Density-matrix conditions for a seven-site cluster with nine bonds in the Hubbard model

The seven sites have one orbital each, and the nine bonds are 1–2–3–4, 6–7, 1–3, 2–4, 2–5, 3–5 and 3–6. The Hamiltonian is H = −Σ tᵢⱼhᵢⱼ + U Σ nᵢ↑nᵢ↓, where hᵢⱼ = Σσ (c†ᵢσ cⱼσ + h.c.) hops along a bond. The hopping tᵢⱼ is 2 on 2–3, and 1 on the other bonds, with U = 2.

We bound E₀, the lowest energy of this finite lattice model with four electrons and any spin, by minimizing ⟨H⟩ under conditions that every two-electron density matrix obeys. The dual solutions are verified in interval arithmetic.

Bounds are rounded outwards (lower ones down, upper ones up). Gaps, gains and their percentages come from the printed numbers.

The one-electron levels are −3.748, −1.046, 0 (twice), 0.777, 1.703 and 2.314, so four free electrons close a shell below a gap of 1.046. The best determinant found gives E₀ ≤ −8.0953 and a Lanczos vector of spin 0 over 441 determinants gives E₀ ≤ −8.3641, a correlation energy of 0.2688.

Averaged over spin rotations and the six permutations of the sites that preserve H, the one- and two-electron density matrices have 244 distinct entries, which fix ⟨H⟩ and are tied by ⟨Σnᵢ⟩ = 4 and ⟨c†c(Σnᵢ − 4)⟩ = 0. Condition D asks for ⟨A†A⟩ ≥ 0 for every combination A of products cc, which gives blocks of 28 singlet and 21 triplet pairs. Alone, it lets all 6 electron pairs take the ground state of two electrons with the one-body terms divided by 3. That energy is at least −2.1629 for a singlet and −1.5980 for a triplet, so E₀ ≥ 6×(−2.1629) = −12.9774. This puts 3.88 electrons in one orbital.

Q does the same for c†c†, and G for c†c less a constant, with 49 charge and 49 spin operators. T1 and T2 ask for ⟨A†A + AA†⟩ ≥ 0 with A made of ccc or of c†cc, in which three-electron terms cancel; T2 has 343 spin-½ and 147 spin-3/2 operators. Symmetry splits the blocks further.

conditions | largest block | seconds | E₀ ≥ | gap/correlation energy
DQ | 22 | 0.1 | −8.530 | 62%
DG | 37 | 0.2 | −8.3835 | 7.2%
DQG | 37 | 0.2 | −8.3711 | 2.6%
DQG + T1 | 76 | 0.5 | −8.3680 | 1.5%
DQG + T2 terms within a bond | 48 | 0.3 | −8.3711 | 2.6%
DQG + T2 terms on any two sites | 99 | 0.6 | −8.3683 | 1.6%
DQG + T1 + T2 | 234 | 5.7 | −8.3644 | 0.11%

The optima found violate the missing conditions by these lowest eigenvalues, for A with a unit vector of coefficients over distinct products of spin orbitals.

optimum | Q (singlet, triplet) | G (charge, spin) | T1 (spin ½, 3/2) | T2 (spin ½, 3/2)
D | −0.97, −0.97 | −0.22, −3.9 | −0.98, −0.98 | −3.9, −3.9
DQ | imposed | −0.027, −0.058 | −0.016, −0.013 | −0.062, −0.064
DG | −0.0053, ≥ 0 | imposed | −0.0059, ≈ 0 | −0.0091, −0.0021
DQG | imposed | imposed | −0.0021, −0.00043 | −0.0033, −0.0016
DQG + T1 | imposed | imposed | imposed | −0.0012, −0.0011

A most violated T2 operator at the DQG optimum has 2%, 64% and 34% of its weight on one, two and three sites. Of the 0.0067 that T1 and T2 gain together, T1 alone brings 46% and T2 within bonds 0%. Taking one block out of DQG lowers its unrounded bound by 0.167 for D's singlets, 0.065 for G's spin block and 0.012 for Q's singlets, and by under 0.001 for D's triplets, G's charge block or Q's triplets. Some of the uncertified optimal moments compare with the symmetry-averaged trial state's as follows.

moment | DQ | DQG | all five | trial state
⟨n₁⟩ | 0.253 | 0.243 | 0.242 | 0.242
⟨n₂⟩ | 0.666 | 0.662 | 0.662 | 0.662
⟨n₃⟩ | 0.694 | 0.690 | 0.688 | 0.688
⟨n₆⟩ | 0.973 | 0.987 | 0.990 | 0.990
⟨n₇⟩ | 0.906 | 0.931 | 0.936 | 0.936
⟨n₁↑n₁↓⟩ | 0.001 | 0.008 | 0.009 | 0.009
⟨n₂↑n₂↓⟩ | 0.048 | 0.088 | 0.089 | 0.089
⟨n₃↑n₃↓⟩ | 0.056 | 0.095 | 0.098 | 0.098
⟨n₆↑n₆↓⟩ | 0.145 | 0.150 | 0.152 | 0.152
⟨n₇↑n₇↓⟩ | 0.112 | 0.113 | 0.115 | 0.115
⟨h₁₂⟩ | 0.786 | 0.792 | 0.792 | 0.792
⟨h₁₃⟩ | 0.714 | 0.724 | 0.726 | 0.726
⟨h₂₃⟩ | 1.198 | 1.230 | 1.232 | 1.232
⟨h₃₆⟩ | 0.598 | 0.592 | 0.584 | 0.583
⟨h₆₇⟩ | 1.761 | 1.713 | 1.720 | 1.720
⟨S₁·S₂⟩ | −0.081 | −0.064 | −0.064 | −0.064
⟨S₁·S₃⟩ | −0.064 | −0.053 | −0.053 | −0.053
⟨S₂·S₃⟩ | −0.228 | −0.165 | −0.164 | −0.164
⟨S₃·S₆⟩ | −0.053 | −0.043 | −0.036 | −0.036
natural occupation 1 | 1.975 | 1.989 | 1.989 | 1.989
natural occupation 2 | 1.910 | 1.900 | 1.905 | 1.905
natural occupation 3 | 0.049 | 0.094 | 0.094 | 0.094
natural occupation 4 | 0.025 | 0.007 | 0.006 | 0.006

As U varies, the first three rungs give these lower bounds.

U | best determinant | trial spin | E₀ ≤ | DQ | DG | DQG | last gap/correlation energy
−4 | −13.223 | 0 | −13.804 | −26.773 | −13.869 | −13.828 | 4.1%
1 | −8.8352 | 0 | −8.9053 | −8.965 | −8.9098 | −8.9069 | 2.3%
2 | −8.0953 | 0 | −8.3641 | −8.530 | −8.3835 | −8.3711 | 2.6%
4 | −7.142 | 0 | −7.601 | −8.059 | −7.710 | −7.680 | 17%
8 | −6.091 | 1 | −6.855 | −7.821 | −7.173 | −7.157 | 40%
16 | −5.031 | 0 | −6.333 | −7.668 | −6.752 | −6.729 | 30%